Bosons with attraction between neighbours on the two-leg ladder at filling 1

Each site of the infinite two-leg ladder holds any number of bosons, n = b†b. A site has 2 leg bonds and 1 rung bond.
H = −Σ_leg K_ij − Σ_rung K_ij − Σ_leg n_i n_j − Σ_rung n_i n_j + Σ u_i, with K_ij = b_i†b_j + h.c. and u = 10n(n − 1).
Bound e, the lowest energy per site at mean density ⟨n⟩ = 1.

Bounds and percentage ranges are rounded outwards (lower ends down, upper ends up). Gaps and other percentages come from the printed numbers.

Anderson's bound writes H as a sum of overlapping cluster Hamiltonians h, each at least its lowest level. Single bonds need no chemical potential here. Each h conserves N = Σ n, so small N can be diagonalized (levels at or near the minimum are rounded down, to certified floors). For the tail of large N, h is bounded by a sum of one-site floors, since ±K_ij ≤ n_i + n_j, and 2n_i n_j ≤ n_i² + n_j².
A leg bond has h = −K₁₂ − n₁n₂ + (1/3)(u₁ + u₂). On |1, 1⟩, |2, 0⟩ (symmetrized) it is [−1, −2; −2, 20/3]. For N = 0…2 the lowest levels are 0, −1, −1.49038. For whole n the floor is (17/6)n² − (13/3)n ≥ 5n − 22/3 on each end, so h ≥ 5N − 44/3, which is at least 0.33333 from N = 3 on.
A rung bond has the same h as a leg bond.
So e ≥ −1.49038 + 1/2 × (−1.49038) ≥ −2.2356.

For the star of bonds around a site, let h be 0.79u − 5.4n at the centre, plus the mean of 0.14u + 0.61n − K − n n_centre over its 2 leg neighbours, plus 0.07u + 0.31n − 0.5K − 0.5n n_centre for its rung neighbour. For N = 0…7 the lowest levels are 0, −5.5285, −5.9457, −6.2287, −6.35732, −5.546, −4.4994, −3.1869. For whole n the floor is 7.15n² − 14.8n ≥ 1.3n − 8.95 on the centre, 0.45n² − 0.895n ≥ 1.3n − 2.59 on each of 2 tips and 0.45n² − 0.89n ≥ 1.3n − 2.58 on one tip, so h ≥ 1.3N − 16.71, which is at least −6.31 from N = 8 on. The stars add up to H with u replaced by u − 4.48n, so e ≥ 4.48 − 6.35732 ≥ −1.8774.

Trial states bound e from above. The best Gutzwiller product of one-site states that was found has n = 1. On-site energy 0, neighbours' interaction −1.5 and hopping 0 give e ≤ −1.5000. Products of clusters of 2 sites, holding all the rung bonds, give −1.5943. A pair gas starts from n = 1 everywhere, with energy −1.5. Exciting a bond to (|2, 0⟩ + |0, 2⟩)/√2 costs Δ = 21, with matrix element τ = 2 on leg and rung bonds. Let ψ be the square root of a distribution that excites disjoint bonds with weight y² each, y = 0.091. As ψ ≥ 0 and no off-diagonal element of H is positive, other hops can be dropped, and a bond that is excited with probability w adds at most w(Δ − 2τ/y). The monomer–dimer recursion gives w ≥ 0.007953. With 1 and 1/2 bonds per site that adds at most −0.2738, so e ≤ −1.7738. Matrix-product states of bond dimension 2, 4, 8 and 12 give −1.6255, −1.7630, −1.7967 and −1.7976.

In the table, a cluster's bonds first have equal weights within a class, each with its share of its ends. Then each u, n, K_ij and n_i n_j gets its own weight. The chemical potential is optimized for every entry. Sectors up to the listed N are certified one by one, on symmetric states, which hold the lowest level by Perron–Frobenius. A double star is a bond and every bond that touches it. 'With all neighbours' adds every adjacent site, and all bonds among them. A ball of radius 2 has the sites within two steps of one, and their bonds. An asterisk means that the tail's floor is reached, so a higher N could do better. Gaps from the reweighted bounds to −1.7976 are relative to T = 0.620, the size of the hopping energy in the matrix-product state.
clusters | sites | N ≤ | states in the largest sector | e ≥ (equal) | e ≥ (reweighted) | gap | seconds
bonds | 2, 2 | 24 | 13 | −2.2356 | −2.2356 | 71% | 0.1
stars | 4 | 8 | 95 | −1.9347 | −1.8774 | 13% | 0.1
4-rings | 4 | 8 | 45 | −1.9681 | −1.9681 | 28% | 0.03
double stars | 6, 6 | 13 | 4284 | −1.8996 | −1.8314 | 5.5% | 2
two 4-rings on one bond | 6 | 11 | 1120 | −1.8728 | −1.8295 | 5.1% | 0.3
bonds with all neighbours | 6, 6 | 13 | 4284 | −1.8785 | −1.8278 | 4.9% | 3
balls of radius 2 | 8 | 17 | 173547 | −1.8515 | −1.8114* | 2.2% | 110
4-rings with all neighbours | 8 | 17 | 86526 | −1.8496 | −1.8061* | 1.4% | 28

For the 4-rings with all neighbours, leaving the weights of n, of u or of the bonds unoptimized gives −1.8209, −1.8435 or −1.8479. With all weights free, also making equivalent sites agree on every P(n) up to n = 4 gives −1.8055. Thus −1.8055 ≤ e ≤ −1.7976, and the Gutzwiller bound is too high by 48% to 50% of T.

With the hopping scaled by s, using reweighted bonds with all neighbours:
s | e ≥ | Gutzwiller e ≤ | its largest |⟨b⟩|
1/4 | −1.5184 | −1.5000 | 0
1/2 | −1.5756 (limited by the tail) | −1.5000 | 0
3/4 | −1.6765 (limited by the tail) | −1.5000 | 0
5/4 | −2.0375 | −1.5224 | 0.37
3/2 | −2.3127 | −1.7123 | 0.59
2 | −3.0632 | −2.4342 | 0.76
As e is concave in s, the true hopping energy at s = 1 is at least (−2.0375 + 1.7976)/0.25 = −0.9596 and at most (−1.7976 + 1.6765)/0.25 = −0.4844.